Confinement by zero-point motion across flat valleys

(a) A particle in four dimensions has H = −∇² + V with V = 2x²y² + y²z²/2 + y²u²/2 + 2z²u² (ħ²/2m = 1). E₀ is its lowest energy. V vanishes along every axis. Show that the spectrum is discrete all the same, and enclose E₀.
(b) As in (a), with V = 2x²y² + y²z²/2 + 8y²u² + 2z²u².
(c) As in (a), with V = 2x²y² + y²z²/2 + 18y²u² + 2z²u².

Bounds are rounded outwards (lower ones down, upper ones up), and the constant 1.018 is rounded down. Percentage gaps come from the rounded numbers as printed.

(a) Split each term 2kx²y² of V into equal halves. One borrows a share s of y's kinetic energy, with −s∂²/∂y² + kx²y² ≥ √(sk)|x|, and the other borrows likewise from x. What is left separates, and −μ∂²/∂x² + g|x| ≥ 1.018(μg²)^(1/3) by the first zero of Ai′. That operator has a discrete spectrum, so H has too.

Let x lend 25/36, y lend 1/9, z lend 1/4 and u lend 1/4 to each term that contains it. Then
  x: μ = 1 − (25/36) = 11/36, g = √((1/9)·1) = 1/3, μg² = 11/324
  y: μ = 1 − 3(1/9) = 2/3, g = √((25/36)·1) + √((1/4)·(1/4)) + √((1/4)·(1/4)) = 5/6 + 1/4 + 1/4 = 4/3, μg² = 32/27
  z: μ = 1 − 2(1/4) = 1/2, g = √((1/9)·(1/4)) + √((1/4)·1) = 1/6 + 1/2 = 2/3, μg² = 2/9
  u: μ = 1 − 2(1/4) = 1/2, g = √((1/9)·(1/4)) + √((1/4)·1) = 1/6 + 1/2 = 2/3, μg² = 2/9
so E₀ ≥ 1.018[(11/324)^(1/3) + (32/27)^(1/3) + (2/9)^(1/3) + (2/9)^(1/3)] > 2.64.

Upper bound. Let ψ² be Gaussian with variances (α, β, δ, ε) and mean 0, so that its kinetic energy is 1/(4α) + 1/(4β) + 1/(4δ) + 1/(4ε). Here ⟨V⟩ = 2αβ + βδ/2 + βε/2 + 2δε. With α = 1/2, β = 1/2, δ = 1/2 and ε = 1/2, E₀ ≤ (1/2 + 1/2 + 1/2 + 1/2) + (1/2 + 1/8 + 1/8 + 1/2) = 13/4 = 3.25.

So 2.64 ≤ E₀ ≤ 3.25, a gap of 19% of the upper bound.

(b) Let x lend 16/25, y lend 4/25, z lend 4/25 and u lend 9/25 to each term that contains it. Then
  x: μ = 1 − (16/25) = 9/25, g = √((4/25)·1) = 2/5, μg² = 36/625
  y: μ = 1 − 3(4/25) = 13/25, g = √((16/25)·1) + √((4/25)·(1/4)) + √((9/25)·4) = 4/5 + 1/5 + 6/5 = 11/5, μg² = 1573/625
  z: μ = 1 − 2(4/25) = 17/25, g = √((4/25)·(1/4)) + √((9/25)·1) = 1/5 + 3/5 = 4/5, μg² = 272/625
  u: μ = 1 − 2(9/25) = 7/25, g = √((4/25)·4) + √((4/25)·1) = 4/5 + 2/5 = 6/5, μg² = 252/625
so E₀ ≥ 1.018[(36/625)^(1/3) + (1573/625)^(1/3) + (272/625)^(1/3) + (252/625)^(1/3)] > 3.30.

Upper bound. Here ⟨V⟩ = 2αβ + βδ/2 + 8βε + 2δε. With α = 1, β = 1/4, δ = 1/2 and ε = 1/4, E₀ ≤ (1/4 + 1 + 1/2 + 1) + (1/2 + 1/16 + 1/2 + 1/4) = 65/16 < 4.07.

So 3.30 ≤ E₀ ≤ 4.07, a gap of 19% of the upper bound.

(c) Let x lend 9/25, y lend 4/25, z lend 4/25 and u lend 9/25 to each term that contains it. Then
  x: μ = 1 − (9/25) = 16/25, g = √((4/25)·1) = 2/5, μg² = 64/625
  y: μ = 1 − 3(4/25) = 13/25, g = √((9/25)·1) + √((4/25)·(1/4)) + √((9/25)·9) = 3/5 + 1/5 + 9/5 = 13/5, μg² = 2197/625
  z: μ = 1 − 2(4/25) = 17/25, g = √((4/25)·(1/4)) + √((9/25)·1) = 1/5 + 3/5 = 4/5, μg² = 272/625
  u: μ = 1 − 2(9/25) = 7/25, g = √((4/25)·9) + √((4/25)·1) = 6/5 + 2/5 = 8/5, μg² = 448/625
so E₀ ≥ 1.018[(64/625)^(1/3) + (2197/625)^(1/3) + (272/625)^(1/3) + (448/625)^(1/3)] > 3.70.

Upper bound. Here ⟨V⟩ = 2αβ + βδ/2 + 18βε + 2δε. With α = 4/5, β = 1/5, δ = 4/5 and ε = 1/5, E₀ ≤ (5/16 + 5/4 + 5/16 + 5/4) + (8/25 + 2/25 + 18/25 + 8/25) = 913/200 < 4.57.

So 3.70 ≤ E₀ ≤ 4.57, a gap of 19% of the upper bound.